The vorticity at which a superconducting disc nucleates in a non-uniform field

The linearized Ginzburg–Landau operator H = (−i∇ − A)² − 16r² acts on the continuum disc r < 1, with ∂ψ/∂r = 0 at r = 1. The field is B = −4 + 12r², so A_φ = −2r + 3r³. Which angular factor e^(imφ) has the lowest level E, and what is E?

Bounds are rounded outwards (lower ones down, upper ones up). Gaps come from the printed numbers.

The enclosed flux is Φ = −2r² + 3r⁴ quanta, and sector m has the potential (m − Φ)²/r² − 16r². Since −1/3 ≤ Φ ≤ 1, any m < −1 or m > 1 has a higher potential everywhere than the nearer of those two, and can't be lowest. Put x = r² and write the radial function as r^|m| f(x). For f > 0 obeying the boundary conditions, a sector's lowest level lies within the range of Hf/f (Barta). When its numerator and denominator are expanded in x^j(1 − x)^(n − j), with n the larger degree, Hf/f is a weighted mean of the ratios of their coefficients. Numerical solutions suggest separating the sectors at −7.6.

m = 0: Hf = −4x f″ − 4f′ − (12x + 12x² − 9x³)f, with f′(1) = 0.
  f = 1 + 3x + x² − 3x³ + x⁴, f′ = 3 + 2x − 9x² + 4x³,
  Hf/f = (−12 − 28x + 60x² − 103x³ + 51x⁴ + 33x⁵ − 39x⁶ + 9x⁷)/(1 + 3x + x² − 3x³ + x⁴).
The ratios are −12/1 ≈ −12.00, −112/10 ≈ −11.20, −360/40 ≈ −9.00, −643/82 ≈ −7.84, −741/94 ≈ −7.88, −504/61 ≈ −8.26, −184/21 ≈ −8.76, −29/3 ≈ −9.67, all below −7.6.

m = −1: Hf = −4x f″ − 8f′ − (4 + 6x + 12x² − 9x³)f, with f′(1) = −½f(1).
  f = 9 + 3x − 5x² + x³, f′ = 3 − 10x + 3x²,
  Hf/f = (−60 + 54x − 154x² + 71x³ + 81x⁴ − 57x⁵ + 9x⁶)/(9 + 3x − 5x² + x³).
The ratios are −60/9 ≈ −6.67, −306/57 ≈ −5.37, −784/145 ≈ −5.41, −1205/191 ≈ −6.31, −990/138 ≈ −7.17, −388/52 ≈ −7.46, −56/8 ≈ −7.00, all above −7.6.

m = 1: Hf = −4x f″ − 8f′ + (4 − 18x − 12x² + 9x³)f, with f′(1) = −½f(1).
  f = 4 + 5x + x² − 6x³ + 2x⁴, f′ = 5 + 2x − 18x² + 8x³,
  Hf/f = (−24 − 76x + 154x² − 226x³ + 149x⁴ + 45x⁵ − 78x⁶ + 18x⁷)/(4 + 5x + x² − 6x³ + 2x⁴).
The ratios are −24/4 ≈ −6.00, −244/33 ≈ −7.39, −806/115 ≈ −7.01, −1436/214 ≈ −6.71, −1575/228 ≈ −6.91, −968/139 ≈ −6.96, −299/45 ≈ −6.64, −38/6 ≈ −6.33, all above −7.6.

So the ground state has m = 0. Polynomials fitted to flatten Hf/f about the numerical energies, checked exactly, for it and for m = 1, which lies about 2.15 higher:
degree | E ≥ | E ≤ | m = 1 level ≥ | ≤ | E's gap/splitting | seconds
3 | −9.4 | −8.0 | −7.6 | −5.6 | 0.65 | 0.01
4 | −9.02 | −8.72 | −6.82 | −6.63 | 0.14 | 0.02
6 | −8.8765 | −8.8682 | −6.7295 | −6.7236 | 0.0039 | 0.02
8 | −8.87240 | −8.87224 | −6.72658 | −6.72646 | 7.4e-5 | 0.03
11 | −8.872320955 | −8.872320861 | −6.72652436 | −6.72652417 | 4.4e-8 | 0.05

The candidate sectors' lowest levels are about −6.687 (m = −1), −8.872 (m = 0) and −6.727 (m = 1). The commutator bound H ≥ B − 16r² would claim −8, which is false here: it omits a boundary term.

The lowest sector as B is scaled:
factor | m | lower | upper
0.3 | 0 | −9.1022 | −9.1021
0.55 | 0 | −9.0485 | −9.0484
0.85 | 0 | −8.9424 | −8.9423
1 | 0 | −8.8724 | −8.8723
1.1 | 0 | −8.8194 | −8.8193